Completing the square for He₃H⁶⁺ as a piece of the body-centred cubic lattice

Nuclei 1–4, of charges 2, 2, 1, 2, are fixed at (0,0,1), (0,2,1), (1,1,0) and (2,2,1), in units of 1.2/√3. An electron in ℝ³, at distances r₁, …, r₄ from them, has H = −½Δ − 2/r₁ − 2/r₂ − 1/r₃ − 2/r₄ in atomic units. We bound its ground energy E from below by an inequality that holds point by point.

Bounds are rounded outwards (lower ones down, upper ones up), and the proved floor on W also leaves a small margin. Gaps, and the percentages of them closed, come from the printed numbers.

For any real vector field F, ‖∇ψ + Fψ‖² ≥ 0 shows that E is at least the infimum of W = V + ½div F − ½|F|², V being H's potential. With unit vectors uᵢ pointing away from the nuclei, div uᵢ = 2/rᵢ. So F = 2u₁ + 2u₂ + u₃ + 2u₄ cancels V exactly, but reaches |F| = 7 far away and proves only E ≥ −24.5.

The point group Cs makes the sites within {1,4} equivalent. The distances are
site | to 1 | to 2 | to 3 | to 4
1 | 0 | 1.39 | 1.2 | 1.96
2 | 1.39 | 0 | 1.2 | 1.39
3 | 1.2 | 1.2 | 0 | 1.2

Keep those cusps but let F = Σ fᵢuᵢ weaken with tᵢ = rᵢ/(rᵢ + 1.2). Then V + ½div F = Σ [(fᵢ − Zᵢ)/rᵢ + ½uᵢ·∇fᵢ], Zᵢ being the charges. Tuning the coefficients, and then searching among round ones nearby, gives
f₁ = 2 − 2.5t₁ − 4t₁² + 2t₁t₂ + 2t₁t₃ + 0.5t₁t₄,
f₂ = 2 − 5t₂ − 3.5t₂² + 4t₂(t₁+t₄) + 2.5t₂t₃,
f₃ = 1 − 1.5t₃ − 2.5t₃² + t₃(t₁+t₄) + 0.5t₃t₂,
and the others by symmetry. Far away every t is 1, so Σ fᵢ = 2×0 + 4 + (−0.5) = 3.5 and W = −6.125. At some nearer points, in floating point, with W from the two rounded columns before it:
point | all tᵢ | all fᵢ | V + ½div F | ½F² | W
centroid | 0.46 0.39 0.32 0.46 | 0.76 1.28 0.61 0.76 | −6.356 | 0.195 | −6.551
midway 2–3 | 0.49 0.33 0.33 0.49 | 0.59 1.53 0.60 0.59 | −6.053 | 0.427 | −6.480
midway 1–3 | 0.33 0.49 0.33 0.56 | 1.36 0.87 0.60 0.37 | −5.595 | 0.590 | −6.185
midway 1–2 | 0.37 0.37 0.45 0.56 | 1.25 1.47 0.32 0.34 | −5.543 | 0.239 | −5.782
midway 1–4 | 0.45 0.45 0.37 0.45 | 0.90 1.07 0.53 0.90 | −5.825 | 0.715 | −6.540
At a nucleus W stays finite, but can depend on the direction of approach: −5.90 ± 0.19 at 1, −5.84 ± 0.15 at 2 and −6.48 ± 0.09 at 3. The lowest value that a search finds is −6.680, at the distances 1.4, 0.56, 0.90, 1.4 from the nuclei. Points prove nothing between them, so interval arithmetic covers space, up to symmetry, with about 60000 boxes, and proves W ≥ −6.69 in all of them and beyond. Hence E ≥ −6.69.

W is concave in the coefficients, so tuning them is a convex problem. The proved floors below come from unrounded coefficients, tuned with a penalty on their size and a margin far away to spare boxes; the last column is the optimum without those, on sample points and uncertified. If ten million boxes give no proof, the penalty is raised, and the table counts only the last try. Gaps are measured from the top of −6.264 ≤ E ≤ −6.249, which 12 Sturmian shells give in 1.0 s.
terms in fᵢ | coefficients | E ≥ | gap/(−E) | boxes | time | optimum
tᵢ | 3 | −10.6 | 70% | 3000 | 0.4 s | −10.5
up to tᵢ² | 6 | −9.9 | 58% | 5000 | 0.2 s | −9.77
up to tᵢ⁴ | 12 | −7.21 | 15% | 70000 | 0.3 s | −7.16
up to tᵢ², tᵢtⱼ | 13 | −6.65 | 6.4% | 80000 | 0.9 s | −6.63
up to tᵢ³, tᵢtⱼ | 16 | −6.58 | 5.3% | 100000 | 1.4 s | −6.56
up to tᵢ⁴, tᵢtⱼ, tᵢ²tⱼ, tᵢtⱼ² | 33 | −6.39 | 2.3% | 800000 | 3.4 s | −6.39

From the optimum −9.77, two more powers of tᵢ close 74% of the gap, and the products tᵢtⱼ instead close 89%. Leaving out one product and its symmetric partners lowers the optimum −6.63 to −7.05 for t₁t₂ (1.39 apart), −6.83 for t₁t₃ (1.2 apart) and −6.72 for t₂t₃ (1.2 apart), but widens the fourth row's optimal gap by under a fifth for t₁t₄ (1.96 apart).